The saturation field of the spin-(1, 1, ½) Heisenberg bond-alternating diamond chain

Each cell n ∈ ℤ has spins aₙ, bₙ and cₙ of lengths 1, 1 and ½ (ħ = 1), and

H = H₀ − h Sᶻ_total, with H₀ = Σₙ [aₙ·bₙ + aₙ·cₙ + 0.5 (bₙ·aₙ₊₁ + cₙ·aₙ₊₁) + 2 bₙ·cₙ].

Bracket h_sat, the least h at which the polarized state is a ground state.

Upper bounds are rounded up, after adding a tiny safety margin.

The polarized state has ⟨H₀⟩ = 1 + 1/2 + 0.5 × 1 + 0.5 × 1/2 + 2 × 1/2 = 3.25 per cell. A magnon (one spin lowered by a step) of momentum k costs an eigenvalue of h + T, where the Hermitian matrix T has

T_aa = −2.25, T_bb = −2.5, T_cc = −3.5, T_ab = 1 + 0.5 e^(−ik), T_ac = √2 (0.5 + 0.25 e^(−ik)), T_bc = √2.

With u = cos k, det(h + T) = (h − 4.5)(h² − 3.75h − 1.5u + 1.5). The largest root in h is the same at every k (a flat band). Below it a magnon lowers the energy, so h_sat ≥ h₁ = 4.5.

For each spin let ν = s − Sᶻ and β = S⁺/√(2s). Then, summing the quadratic form over sites, H = const + β†(h + T)β + V, with

V = Σₙ [ν(aₙ)ν(bₙ) + ν(aₙ)ν(cₙ) + 0.5 [ν(bₙ)ν(aₙ₊₁) + ν(cₙ)ν(aₙ₊₁)] + 2 ν(bₙ)ν(cₙ) + (h − 2.25) ν(aₙ)(ν(aₙ) − 1)/2 + (h − 2.5) ν(bₙ)(ν(bₙ) − 1)/2].

Every part is nonnegative at h₁, so h_sat = h₁ exactly.

For comparison, H is the sum of the translates of

K = a₁·b₁ + a₁·c₁ + (1/2) (b₁·a₂ + c₁·a₂) + 2 b₁·c₁ − h[(1/2) (aᶻ₁ + aᶻ₂) + bᶻ₁ + cᶻ₁],

whose polarized state lies below all its states with 1, 2, 3 and 4 magnons beyond h ≈ 4.50000, 3.637, 2.982 and 2.549 respectively (no larger number needs more than the highest of these), so h_sat ≤ 4.50001.

With coupling g on bₙ·cₙ, the cluster a₁…c₂ confirms each h₁ as h_sat to 0.00001:

g | h₁ | reached at
−2 | 3.75 | k = 0
0.5 | 3.75 | k = 0
1 | 3.75 | k = 0
3 | 6 | every k
4 | 7.5 | every k
6 | 10.5 | every k